Handy–Bessis bounds for the potential −1/r − 0.25r + 0.1r² (two dimensions, ℓ = 3)

A particle in two dimensions has H = p² + V(r), with V = −1/r − 0.25r + 0.1r² and ħ = 2m = 1. Its angular momentum is ℓ = 3. Bound the lowest level of this sector, E₀.

Bounds, including derived ones, are rounded outwards (lower ones down, upper ones up). Widths and widening factors come from the printed numbers, and keep two significant digits.

The reduced radial function u obeys −u″ + Uu = Eu, with U = 8.75r⁻² − r⁻¹ − 0.25r + 0.1r², and vanishes at the origin like r^(7/2). The lowest state has no node, so μₜ = ∫rᵗ Gu dr, with G = r^(7/2), are the moments of a positive measure. For a test function Gh, (H − E)Gh = GR with
  R = −h″ − 7r⁻¹h′ + (0.1r² − 0.25r − r⁻¹ − E)h.
At E = E₀, ∫GRu dr = 0. Taking h = rᵗ gives
  0.1μₜ₊₂ − 0.25μₜ₊₁ − Eμₜ − μₜ₋₁ − t(t + 6)μₜ₋₂ = 0
With μ₀ = 1, in terms of E, μ₁ and μ₋₁,
  μ₂ = 10E + 2.5μ₁ + 10μ₋₁
  μ₃ = 10 + 25E + 6.25μ₁ + 10Eμ₁ + 95μ₋₁
  μ₄ = 185 + 62.5E + 100E² + 25.625μ₁ + 50Eμ₁ + 237.5μ₋₁ + 100Eμ₋₁
  μ₅ = (7400 + 5700E + 8000E² + 5745μ₁ + 3000Eμ₁ + 1600E²μ₁ + 11100μ₋₁ + 19200Eμ₋₁)/16

Their Hankel matrix must be positive, also when weighted by r⁻¹. For instance,
  μ₂ − μ₁² = 10E + 2.5μ₁ + 10μ₋₁ − μ₁² ≥ 0
  μ₁μ₃ − μ₂² = −100E² + 10μ₁ − 25Eμ₁ − 200Eμ₋₁ + 10Eμ₁² + 45μ₁μ₋₁ − 100μ₋₁² ≥ 0
Where that fails, some h has R > 0, which the integral above forbids at E₀. At E = 1.23,
  h = r⁴ − 30r³ + 338r² − 1696r + 3210
  h′ = 4r³ − 90r² + 676r − 1696
  h″ = 12r² − 180r + 676
  R = 0.1r⁶ − 3.25r⁵ + 40.07r⁴ − 218.2r³ + 319.26r² + 1755.58r − 7660.3 + 8662r⁻¹
R is positive for r > 0, with minimum 2.2 at r ≈ 3.21. As h > 0 too, the local energy E + R/h exceeds E, and E₀ > 1.23 (Barta).
At E = 1.4,
  h = r⁶ − 35r⁵ + 486r⁴ − 3300r³ + 10430r² − 8290r − 17340
  h′ = 6r⁵ − 175r⁴ + 1944r³ − 9900r² + 20860r − 8290
  h″ = 30r⁴ − 700r³ + 5832r² − 19800r + 20860
  R = 0.1r⁸ − 3.75r⁷ + 55.95r⁶ − 403.5r⁵ + 1150.6r⁴ + 2622.5r³ − 30403.5r² + 94611r − 134314 + 75370r⁻¹
R is positive for r > 0, with minimum 9.2 at r ≈ 4.12. Here h changes sign at r ≈ 6.24. Kept only where h < 0, so that hR < 0, the test function is a trial state of energy below E, so E₀ < 1.4.
The table has the best bounds found as more moments are used, each with an exactly checked h. Diagonalization guides the search for E. The interval's width is relative to the first excitation energy in this sector, E₁ − E₀ ≈ 1.12.

moments up to | matrix size | E₀ | width | seconds
r² | 2 | none | — | 0.02
r⁴ | 3 | ≥ 0.84 | — | 0.03
r⁶ | 4 | [1.26, 2.43] | 1.0 | 0.04
r⁸ | 5 | [1.26, 1.380] | 0.11 | 0.04
r¹⁰ | 6 | [1.322, 1.352] | 0.027 | 0.04
r¹² | 7 | [1.3385, 1.3430] | 0.0040 | 0.05
r¹⁴ | 8 | [1.3386, 1.33976] | 0.0010 | 0.07
r¹⁶ | 9 | [1.33940, 1.33963] | 2.1×10⁻⁴ | 0.07
r²⁰ | 11 | [1.339509, 1.3395168] | 7.0×10⁻⁶ | 0.1
r²⁴ | 13 | [1.33951567, 1.33951585] | 1.6×10⁻⁷ | 0.2

With moments up to r¹⁰: leaving out the matrix weighted by r⁻¹ widens the interval to [1.06, 7.40], by a factor of 210. Any positive factor may multiply both the measure and the test function, which changes the recursion. With moments up to r¹⁰, and factors scaled to the diagonalized state's size:

factor | E₀ | width
exp(−0.4r) | [1.3357, 1.347] | 0.010
exp(−r) | [1.3381, 1.3433] | 0.0046
exp(−3r) | [1.333, 1.373] | 0.036
exp(−0.06r²) | [1.33918, 1.33998] | 7.1×10⁻⁴
exp(−0.14r²) | [1.339508, 1.339524] | 1.4×10⁻⁵
exp(−0.4r²) | ≤ 1.44 | —

With the factor exp(−0.14r²),
  R = −h″ + (0.56r − 7r⁻¹)h′ + (0.0216r² − 0.25r + 2.24 − r⁻¹ − E)h
  0.0216μₜ₊₂ − 0.25μₜ₊₁ + [0.56(t + 4) − E]μₜ − μₜ₋₁ − t(t + 6)μₜ₋₂ = 0
At E = 1.337,
  h = r⁴ − 20r³ + 143r² − 426r + 2900
  h′ = 4r³ − 60r² + 286r − 426
  h″ = 12r² − 120r + 286
  R = 0.0216r⁶ − 0.682r⁵ + 11.2318r⁴ − 97.6116r³ + 438.429r² − 951.238r + 756.7 + 82r⁻¹
R is positive for r > 0, with minimum 0.29 at r ≈ 2.89. Also h > 0, so E₀ > 1.337.
At E = 1.36,
  h = r² − 8r − 130
  h′ = 2r − 8
  h″ = 2
  R = 0.0216r⁴ − 0.4228r³ + 1.192r² + 19.98r − 122.4 + 186r⁻¹
R is positive for r > 0, with minimum 0.25 at r ≈ 3.29. Here h changes sign at r ≈ 16.1, so E₀ < 1.36.

moments up to | E₀ with this factor | width | seconds
r² | none | — | 0.01
r⁴ | [1.28, 1.357] | 0.069 | 0.03
r⁶ | [1.3376, 1.3409] | 0.0029 | 0.04
r⁸ | [1.33939, 1.33962] | 2.1×10⁻⁴ | 0.05
r¹⁰ | [1.339508, 1.339524] | 1.4×10⁻⁵ | 0.05
r¹² | [1.3395152, 1.3395164] | 1.1×10⁻⁶ | 0.06
r¹⁴ | [1.33951570, 1.33951580] | 8.9×10⁻⁸ | 0.08

Perturbation theory about the Coulomb potential −7/r, whose lowest state is r^(7/2) exp(−r), multiplies that state by 1 + h₁ + h₂ + …, with
  h₁ = (360r − 21r² − 7r³)/420
  h₂ = (5262435r² − 503580r³ − 142065r⁴ + 15288r⁵ + 1960r⁶)/14112000
Its partial sums, of the terms as rounded, compare with the best bounds on E₀ as follows.

order | energy term | sum | (sum − nearer bound)/(E₁ − E₀)
0 and 1 | 53/35 ≈ 1.514 | 1.514 | 0.16
2 | ≈ −0.824 | 0.690 | −0.58
3 | ≈ 5.818 | 6.508 | 4.6
4 | ≈ −63.373 | −56.865 | −52

Let E* be the lowest level for ℓ = 4. With test functions r^(9/2) exp(−0.14r²) h,
  R = −h″ + (0.56r − 9r⁻¹)h′ + (0.0216r² − 0.25r + 2.8 − r⁻¹ − E)h
  0.0216μₜ₊₂ − 0.25μₜ₊₁ + [0.56(t + 5) − E]μₜ − μₜ₋₁ − t(t + 8)μₜ₋₂ = 0
  μ₂ = (−7000 + 2500E + 625μ₁ + 2500μ₋₁)/54
  μ₃ = (−4240000 + 1562500E − 62975μ₁ + 135000Eμ₁ + 2777500μ₋₁)/2916
At E = 1.84,
  h = r² − 10r + 80
  h′ = 2r − 10
  h″ = 2
  R = 0.0216r⁴ − 0.466r³ + 6.308r² − 36.2r + 66.8 + 10r⁻¹
R is positive for r > 0, with minimum 0.24 at r ≈ 4.57. Also h > 0, so E* > 1.84.
At E = 1.916,
  h = r² − 10r − 90
  h′ = 2r − 10
  h″ = 2
  R = 0.0216r⁴ − 0.466r³ + 2.56r² + 7.06r − 89.56 + 180r⁻¹
R is positive for r > 0, with minimum 0.30 at r ≈ 4.17. Here h changes sign at r ≈ 15.7, so E* < 1.916.
Moments up to r¹⁴ put E* in [1.89881680, 1.89881684], and E* − E₀ in [0.55930100, 0.55930114].